Ising model on the two-sublattice bcc lattice: how to share the energy among clusters

The infinite two-sublattice bcc lattice consists of the integer points (x, y, z) with all three coordinates even (type A) or all odd (type B), with metric R² = x² + y² + z². Each site has a spin σ = ±1, and H = Σ J σᵢσⱼ − Σ h σᵢ, counting each pair once, with couplings labelled by symmetry class.

class | R² | example | pairs per site
1 | 3 | (0,0,0) to (1,1,1), A–B | 4
2 | 4 | (0,0,0) to (2,0,0), A–A | 3/2

Bound the ground-state energy per site, E₀, for (J₁, J₂, h) = (6, 3, 10), (3, 3, 11) and (−12, 9, 1).

With spatial averages M = ⟨σ⟩ and C = ⟨σᵢσⱼ⟩, the energy per site is E = 4J₁C₁ + (3/2)J₂C₂ − (1/2)hM_A − (1/2)hM_B. If a cluster's energy ε averages to E over its symmetry images, then E₀ ≥ min ε. Equal shares divide each coefficient by the number of such terms in the cluster. Optimized shares, from a linear program, move weight between terms that are congruent under the lattice's symmetries. Consistent marginals also allow differences of congruent products that are not in H, which average to zero too. Every bound is checked exactly on all states. The clusters need not be nested, and a site's letter also stands for its value.

sites | cluster | terms in M_A, M_B, C₁, C₂ | states up to symmetry
9 | a (0,0,0), b (2,0,0), c (0,2,0), d (2,2,0), e (1,1,1), f (0,0,2), g (2,0,2), k (0,2,2), l (2,2,2) | 8, 1, 8, 12 | 44
10 | a (0,0,0), b (2,0,0), c (0,2,0), d (2,2,0), e (−1,1,1), f (3,1,1), g (0,0,2), k (2,0,2), l (0,2,2), m (2,2,2) | 8, 2, 8, 12 | 123
12 | a (0,0,0), b (2,0,0), c (0,2,0), d (2,2,0), e (1,−1,1), f (−1,1,1), g (3,1,1), k (1,3,1), l (0,0,2), m (2,0,2), o (0,2,2), p (2,2,2) | 8, 4, 16, 12 | 354
14 | a (1,1,−1), b (0,0,0), c (2,0,0), d (0,2,0), e (2,2,0), f (1,−1,1), g (−1,1,1), k (3,1,1), l (1,3,1), m (0,0,2), o (2,0,2), p (0,2,2), r (2,2,2), s (1,1,3) | 8, 6, 24, 12 | 554

For (6, 3, 10), take σ = +1 on type A and σ = −1 on type B. Its moments (M_A, M_B, C₁, C₂) are (1, −1, −1, 1), so E₀ ≤ −39/2. The table gives a lowest state of each cluster under equal shares, and its lower bounds. Gaps, in brackets, are relative to the ordering energy (a uniformly random configuration’s energy minus this one’s), 39/2. Consistent marginals gain nothing over optimized shares on these clusters. An entry “same” repeats the bound to its left.

sites | lowest state | equal | optimized
9 | ++++−++++ | −39/2 | same
10 | +−+−−++−+− | −45/2 (15%) | −39/2
12 | ++++−−−−++++ | −39/2 | same
14 | +−−−−++++−−−−+ | −39/2 | same

So E₀ = −39/2. On 10 sites equal shares pick +−+−−++−+−, which, averaged over the cluster's symmetries, gives ⟨ac⟩ = 1 but ⟨ab⟩ = −1, although these are congruent.

For (3, 3, 11), take σ = −1 only where x + y + z ≡ 0 mod 4 (4-site cell). Its moments are (0, 1, 0, −1), so E₀ ≤ −10. Gaps, in brackets, are relative to the ordering energy, 10. Consistent marginals gain nothing over optimized shares on these clusters.

sites | lowest state | equal | optimized
9 | +−−++−++− | −10 | same
10 | +−+−−++−+− | −21/2 (5.0%) | −10
12 | +−−+++++−++− | −10 | same
14 | ++−−+++++−++−+ | −10 | same

So E₀ = −10.

For (−12, 9, 1), take σ = +1 everywhere. Its moments are (1, 1, 1, 1), so E₀ ≤ −71/2. Gaps, in brackets, are relative to the ordering energy, 71/2. Consistent marginals gain nothing over optimized shares on these clusters.

sites | lowest state | equal | optimized
9 | +++++++++ | −71/2 | same
10 | +−+−+−+−+− | −87/2 (23%) | −71/2
12 | ++++++++++++ | −71/2 | same
14 | ++++++++++++++ | −71/2 | same

So E₀ = −71/2.

The linear programs for the two largest clusters took 0.1 s on 12 sites and 0.1 s on 14 sites.